The order of the levels of a Woods–Saxon model of the protons in ¹⁶⁸Er

In the continuum in three dimensions, H = −21∇² + V(r), in MeV and fm, with V(r) = −57/(1 + e^(1.5(r − 7))). The spin–orbit term −0.7(ℓ·s)V′/r is added, and so is the field of a uniformly charged ball of radius 7, which is 96/r outside it. The parameters are round model values. A level's label starts with its number of radial nodes plus one. In what order do the bound levels come, as 68 spin-½ particles fill them, and how short a proof does each step have?

Bounds are rounded outwards (lower ones down, upper ones up), and each staircase's heights away from the curve that it bounds, sometimes with an extra margin. Gaps between levels come from the printed numbers.

At a fixed energy ε, the reduced radial function obeys w″ = Qw, with Q = ℓ(ℓ + 1)/r² + (U − ε)/21 and U the whole potential. By Sturm's theorem its zeros count the sector's levels below ε, and raising Q can only remove zeros. So a staircase above Q can prove that one level is below ε, and a staircase below Q that the next is above. The table lists consecutive levels from a validated integration, leaving out the deepest, with the running number of states. It then gives the gap to the next level, between the middles of their intervals and relative to the lower one's binding energy, a separating ε, and the fewest steps found for the two staircases, with at most 60 each and round radii.

level | E between | states | gap | ε | steps
1f5/2 | −16.25 and −16.24 | 34 | 11% | −15.4 | 31 + 41
2p3/2 | −14.50 and −14.49 | 38 | 7.6% | – | none found
2p1/2 | −13.390 and −13.389 | 40 | 4.2% | – | none found
1g9/2 | −12.826 and −12.825 | 50 | 34% | −11 | 16 + 8
1g7/2 | −8.523 and −8.522 | 58 | 13% | – | none found
2d5/2 | −7.412 and −7.411 | 64 | 17% | – | none found
1h11/2 | −6.153 and −6.152 | 76 | 15% | – | none found
2d3/2 | −5.244 and −5.243 | 80 | 4.2% | – | none found
3s1/2 | −5.026 and −5.025 | 82 | 97% | −3 | 8 + 17
2f7/2 | −0.1742 and −0.1741 | 90 | – | – | –
In this model the 68 particles leave eight places free in 1h11/2.

Two of these pairs of staircases are written out below. On a step of height ±k², let a be k times its length. Then y = w′/w becomes k(y + k tanh a)/(k + y tanh a) for +k², and k(y − k tan a)/(k + y tan a) for −k². w starts at zero, and the last step adds a zero if it's entered with y < −k. A wall is an infinitely high step, which starts w at zero or ends the count. Each row gives the radius where a step ends, its height (proved in interval arithmetic), a, the new y and the zeros so far. The proof itself uses unrounded a and y.

For 1g9/2 < −11, ℓ = 4 and ℓ·s = 2, and a staircase above Q must give at least one zero:
r | height | a | y | zeros
2.2 | wall | – | ∞ | 0
3 | 2.89 | 1.360 | 1.940 | 0
3.5 | 0.954 | 0.4884 | 1.254 | 0
3.9 | 0.346 | 0.2353 | 0.9313 | 0
4.3 | 0.015 | 0.04899 | 0.6830 | 0
4.6 | −0.228 | 0.1432 | 0.5091 | 0
4.9 | −0.366 | 0.1815 | 0.3448 | 0
5.2 | −0.472 | 0.2061 | 0.1821 | 0
6 | −0.541 | 0.5884 | −0.2649 | 0
6.3 | −0.441 | 0.1992 | −0.4340 | 0
6.5 | −0.339 | 0.1164 | −0.5500 | 0
6.8 | −0.136 | 0.1106 | −0.7084 | 0
7.1 | 0.11 | 0.09950 | −0.8570 | 0
7.5 | 0.453 | 0.2692 | −1.022 | 0
8.1 | 0.861 | 0.5567 | −1.249 | 0
∞ | 1.152 | – | k ≈ 1.073 | 1

For 1g7/2 > −11, ℓ = 4 and ℓ·s = −5/2, and a staircase below Q must give no zeros:
r | height | a | y | zeros
2.95 | 1.041 | 3.010 | 1.025 | 0
3.6 | 0.274 | 0.3402 | 0.7289 | 0
4.1 | −0.077 | 0.1387 | 0.5050 | 0
4.5 | −0.261 | 0.2044 | 0.3312 | 0
6 | −0.401 | 0.9499 | −0.3200 | 0
6.5 | −0.223 | 0.2361 | −0.5181 | 0
7 | 0.09 | 0.1500 | −0.6374 | 0
∞ | 0.482 | – | k ≈ 0.6943 | 0

For 3s1/2 < −3, ℓ = 0 and ℓ·s = 0, and a staircase above Q must give at least three zeros:
r | height | a | y | zeros
5.2 | −1.59 | 6.557 | 4.490 | 2
6.1 | −1.28 | 1.018 | 0.3571 | 2
6.4 | −1.08 | 0.3118 | 0.01997 | 2
6.7 | −0.83 | 0.2733 | −0.2340 | 2
7 | −0.56 | 0.2245 | −0.4360 | 2
7.4 | −0.2 | 0.1789 | −0.6275 | 2
8 | 0.22 | 0.2814 | −0.7879 | 2
∞ | 0.58 | – | k ≈ 0.7616 | 3

For 2f7/2 > −3, ℓ = 3 and ℓ·s = 3/2, and a staircase below Q must give at most one zero:
r | height | a | y | zeros
1.8 | 2.09 | 2.602 | 1.462 | 0
2.3 | 0.64 | 0.4000 | 1.042 | 0
2.65 | 0.07 | 0.09260 | 0.7821 | 0
2.95 | −0.27 | 0.1559 | 0.5665 | 0
3.3 | −0.56 | 0.2619 | 0.3041 | 0
3.6 | −0.75 | 0.2598 | 0.06762 | 0
3.9 | −0.89 | 0.2830 | −0.2025 | 0
4.3 | −1.04 | 0.4079 | −0.7036 | 0
6.2 | −1.22 | 2.099 | 0.5691 | 1
6.6 | −1.04 | 0.4079 | 0.1034 | 1
6.9 | −0.8 | 0.2683 | −0.1381 | 1
7.2 | −0.56 | 0.2245 | −0.3226 | 1
7.5 | −0.3 | 0.1643 | −0.4581 | 1
7.9 | −0.03 | 0.06928 | −0.5759 | 1
8.5 | 0.26 | 0.3059 | −0.6385 | 1
13.5 | 0.54 | 3.674 | 0.7215 | 1
∞ | 0.14 | – | k ≈ 0.3742 | 1